A Robin wall in a linear-plus-quartic potential

(a) A particle on x > 0, with ψ′(0) = −3ψ(0), has H = −d²/dx² + V with V = x⁴/2 − x (ħ²/2m = 1). Enclose its lowest energy E₀.
(b) As in (a), with V = x⁴ − x.
(c) As in (a), with V = 2x⁴ − x.

Bounds are rounded outwards (lower ones down, upper ones up). Gaps and percentages come from the rounded numbers as printed.

(a) The energy is ∫(ψ′² + Vψ²) − 3ψ(0)². Completing the square with any W gives ∫((ψ′ + Wψ)² + Uψ²), with U = V + W′ − W², plus a boundary term. The boundary term is (W(0) − 3)ψ(0)², so W(0) = 3 gives E₀ ≥ inf U.

For W = 3, U = x⁴/2 − x − 9, and
  U + 48/5 = x⁴/2 − x + 3/5 = (1/2)(x² − 5/8)² + (5/8)(x − 4/5)² + 3/640 ≥ 0
so E₀ ≥ −48/5 = −9.6.

With W = 3 + ax, inf U is largest near a = −0.167. For W = 3 − x/6, U = x⁴/2 − x − 1/6 − (x²/36 − x + 9), and
  U + 23761/2592 = x⁴/2 − x²/36 + 1/2592 = (1/2)(x² − 1/36)² ≥ 0
so E₀ ≥ −23761/2592 > −9.1671.

Upper bound. In this form of the energy a trial state needs no condition at 0. Take ψ = (1 + x/25)φ with φ = e^(−3x), so that ψ′/φ = −3x/25 − 74/25. Averaging over the normalized φ², ⟨xⁿ⁺¹⟩/⟨xⁿ⟩ = (n + 1)/6, so ⟨x⟩ = 1/6, ⟨x²⟩ = 1/18, ⟨x³⟩ = 1/36, ⟨x⁴⟩ = 1/54, ⟨x⁵⟩ = 5/324 and ⟨x⁶⟩ = 5/324. Then
  norm = ⟨x²/625 + 2x/25 + 1⟩ = 1/11250 + 1/75 + 1 = 11401/11250
  kinetic = ⟨9x²/625 + 444x/625 + 5476/625⟩ = 1/1250 + 74/625 + 5476/625 = 11101/1250
  potential = ⟨x⁶/1250 + x⁵/25 + x⁴/2 − x³/625 − 2x²/25 − x⟩ = 1/81000 + 1/1620 + 1/108 − 1/22500 − 1/225 − 1/6 = −2419/15000
Also ψ(0)²/∫φ² = 6, so E₀ ≤ (11101/1250 − 2419/15000 − 18)/(11401/11250) < −9.1575.

So −9.1671 ≤ E₀ ≤ −9.1575, a gap of 2.2% of the height above the sum of min V and the bare contact level (0.437). Numerically (uncertified) E₀ ≈ −9.15829. On the same scale the lower bounds −9.6000 and −9.1671 miss it by 101% and 2.0%, and the upper by 0.18%.

(b) The boundary term is (W(0) − 3)ψ(0)², so W(0) = 3 gives E₀ ≥ inf U.

For W = 3, U = x⁴ − x − 9, and
  U + 3789/400 = x⁴ − x + 189/400 = (x² − 2/5)² + (4/5)(x − 5/8)² ≥ 0
so E₀ ≥ −3789/400 = −9.4725.

With W = 3 + ax, inf U is largest near a = −0.165. For W = 3 − x/6, U = x⁴ − x − 1/6 − (x²/36 − x + 9), and
  U + 26401/2880 = x⁴ − x²/36 + 1/2880 = (x² − 1/72)² + 1/6480 ≥ 0
so E₀ ≥ −26401/2880 > −9.1671.

Upper bound. Take ψ = φ = e^(−3x), so that ψ′/φ = −3. Averaging over the normalized φ², ⟨xⁿ⁺¹⟩/⟨xⁿ⟩ = (n + 1)/6, so ⟨x⟩ = 1/6 and ⟨x⁴⟩ = 1/54. Then
  kinetic = 9
  potential = ⟨x⁴ − x⟩ = 1/54 − 1/6 = −4/27
Also ψ(0)²/∫φ² = 6, so E₀ ≤ (9 − 4/27 − 18) = −247/27 < −9.1481.

So −9.1671 ≤ E₀ ≤ −9.1481, a gap of 5.9% of the height above the sum of min V and the bare contact level (0.323). Numerically (uncertified) E₀ ≈ −9.14913. On the same scale the lower bounds −9.4725 and −9.1671 miss it by 100% and 5.6%, and the upper by 0.32%.

(c) The boundary term is (W(0) − 3)ψ(0)², so W(0) = 3 gives E₀ ≥ inf U.

For W = 3, U = 2x⁴ − x − 9, and
  U + 75/8 = 2x⁴ − x + 3/8 = (x − 1/2)²(2x² + 2x + 3/2) ≥ 0
so E₀ ≥ −75/8 = −9.375.

With W = 3 + ax, inf U is largest near a = −0.162. For W = 3 − 3x/20, U = 2x⁴ − x − 3/20 − (9x²/400 − 9x/10 + 9), and
  U + 5869/640 = 2x⁴ − 9x²/400 − x/10 + 13/640 = (x − 1/4)²(2x² + x + 13/40) + 11x²/400 ≥ 0
so E₀ ≥ −5869/640 > −9.1704.

With W = 3 + ax + bx², inf U is largest near a = −0.155 and b = 0.113. For W = 3 − 5x/32 + 9x²/64, U = 2x⁴ − x + 9x/32 − 5/32 − (81x⁴/4096 − 45x³/1024 + 889x²/1024 − 15x/16 + 9), and
  U + 293/32 = x(x − 2/5)²(8111x/4096 + 6523/6720) + (2209/3360)x(x − 73/235)² ≥ 0
so E₀ ≥ −293/32 > −9.1563.

Upper bound. Take ψ = φ = e^(−3x), so that ψ′/φ = −3. Averaging over the normalized φ², ⟨xⁿ⁺¹⟩/⟨xⁿ⟩ = (n + 1)/6, so ⟨x⟩ = 1/6 and ⟨x⁴⟩ = 1/54. Then
  kinetic = 9
  potential = ⟨2x⁴ − x⟩ = 1/27 − 1/6 = −7/54
Also ψ(0)²/∫φ² = 6, so E₀ ≤ (9 − 7/54 − 18) = −493/54 < −9.1296.

So −9.1563 ≤ E₀ ≤ −9.1296, a gap of 11% of the height above the sum of min V and the bare contact level (0.243). Numerically (uncertified) E₀ ≈ −9.13229. On the same scale the lower bounds −9.3750, −9.1704 and −9.1563 miss it by 100%, 16% and 9.9%, and the upper by 1.1%.